How much charge puts PO²²⁺'s 3dδ level at −200/9?

An electron in ℝ³ has H = −½Δ − λ(15/r_A + 8/r_B) in atomic units, with A and B fixed 0.3 apart. 3dδ is the lowest level with axial angular momentum 2. We enclose the coupling λ at which its energy is −200/9.

Bounds are rounded outwards (lower ones down, upper ones up), and the denominator ⟨P·WP⟩ is rounded down. Gaps come from the printed bounds.

Put ξ = (r_A+r_B)/0.3, η = (r_B−r_A)/0.3 and ψ = (x+iy)²e^(−ξ)P(ξ,η), with AB along z. Times 2r_Ar_B, the equation becomes LP = λWP, with W = 6.9ξ + 2.1η ≥ 4.8 and
LP = −(ξ²−1)(P_ξξ − 2P_ξ) − 6ξ(P_ξ − P) − (1−η²)(P_ηη − P) + 6ηP_η.
L is symmetric for the weight [(ξ²−1)(1−η²)]²e^(−2ξ), under which ξ and η are independent, with ⟨ξ⟩ = 77/26, ⟨ξ²⟩ = 257/26, ⟨ξ³⟩ = 1927/52, ⟨ξ⁴⟩ = 2017/13, ⟨η²⟩ = 1/7, ⟨η⁴⟩ = 1/21, ⟨η⁶⟩ = 5/231 and ⟨η⁸⟩ = 5/429.

λ is the lowest eigenvalue of this problem, and Temple's bound needs a floor ρ under the second. The values of 1/λ are the eigenvalues of the attraction relative to −½Δ + 200/9. For one charge Z they are (3/20)Z times 1/3 (once), 1/4, 1/5, …, from hydrogen's levels at m = 2. By Weyl's inequality, the sum's second is at most A's second plus B's first. So 1/λ₂ ≤ (9/4)(1/4) + (6/5)(1/3), and ρ = 80/77 will do. Adding the two top ones already gives λ ≥ 20/23.

L acts as
L(1) = 1 + 6ξ − η²,
L(η) = 7η + 6ξη − η³,
L(η²) = −2 + 15η² + 6ξη² − η⁴,
L(ξ) = −2 − 5ξ + 8ξ² − ξη²,
so P = 23 + ξ + 8η + 3η² has LP = 15 + 133ξ + 56η + 8ξ² + 48ξη + 22η² + 17ξη² − 8η³ − 3η⁴ and WP = 158.7ξ + 48.3η + 6.9ξ² + 57.3ξη + 16.8η² + 20.7ξη² + 6.3η³.
Then ⟨P·LP⟩/⟨P·WP⟩ ≈ 13588.65/14989.30, the mean, is between 0.90655 and 0.90656, so λ ≤ 0.90656. The residual f = LP − 0.91WP is
15 − 11.417ξ + 12.047η + 1.721ξ² − 4.143ξη + 6.712η² − 1.837ξη² − 13.733η³ − 3η⁴.
Averaged over η, f² is about 259.92 − 378.79ξ + 193.39ξ² − 40.201ξ³ + 2.9618ξ⁴, and its exact coefficients give ⟨f²⟩ ≤ 19.6. The variance is at most ⟨f²/W⟩/⟨P·WP⟩, and W ≥ 4.8 puts that under 19.6/(4.8×14989.30) ≤ 0.000273. Temple's bound, mean − variance/(ρ − mean), is λ ≥ 0.90655 − 0.000273/(80/77 − 0.90656) ≥ 0.9044.

Goerisch's device recovers what W ≥ 4.8 wastes: for any polynomial w, ⟨f²/W⟩ ≤ 2⟨fw⟩ − ⟨Ww²⟩ + ⟨(f−Ww)²⟩/4.8. From 4.09 at w = 0, the best w of degrees (0,1) in ξ and η gives 2.79 (λ ≥ 0.90514), (1,2) gives 1.70 (λ ≥ 0.90569), (1,4) gives 1.54 (λ ≥ 0.90577), (2,6) gives 0.926 (λ ≥ 0.90608) and (4,8) gives 0.758 (λ ≥ 0.90616).

At w = 0, dropping any term but the 23 from 23 + ξ + 8η + 3η² leaves [0.867, 0.911] without 8η, [0.8999, 0.9068] without 3η² and [0.8998, 0.9070] without ξ.

Lehmann's method maximizes Temple's bound over all P of given degrees in ξ and η, still with ρ = 80/77. The small w has the same degrees as P, and the large w, which the gap refers to, one more in ξ and two more in η. Each row raises whichever degree turns out to help more.
degrees | λ ≥ (small w) | λ ≥ (large w) | λ ≤ | gap/λ | time
(0,0) | 0.861 | 0.896 | 0.912 | 1.8% | 3 ms
(0,1) | 0.8973 | 0.9037 | 0.9073 | 0.40% | 5 ms
(1,1) | 0.9020 | 0.9052 | 0.9068 | 0.18% | 10 ms
(1,2) | 0.90583 | 0.90622 | 0.90651 | 0.032% | 20 ms
(2,2) | 0.906261 | 0.906399 | 0.906481 | 0.0090% | 40 ms
(3,2) | 0.906336 | 0.906433 | 0.906478 | 0.0050% | 70 ms
(3,3) | 0.906449 | 0.906462 | 0.906475 | 0.0014% | 0.1 s
(4,3) | 0.9064659 | 0.9064704 | 0.9064741 | 0.00041% | 0.2 s
(5,3) | 0.9064699 | 0.9064724 | 0.9064740 | 0.00018% | 0.2 s

By scaling, charges 15 and 8 at the distance 0.3λ have the energy (−200/9)/λ². By the virial theorem, distance times energy falls as they part, so PO²²⁺ at 0.3 has 3dδ below (−200/9)/0.906474 ≤ −24.51.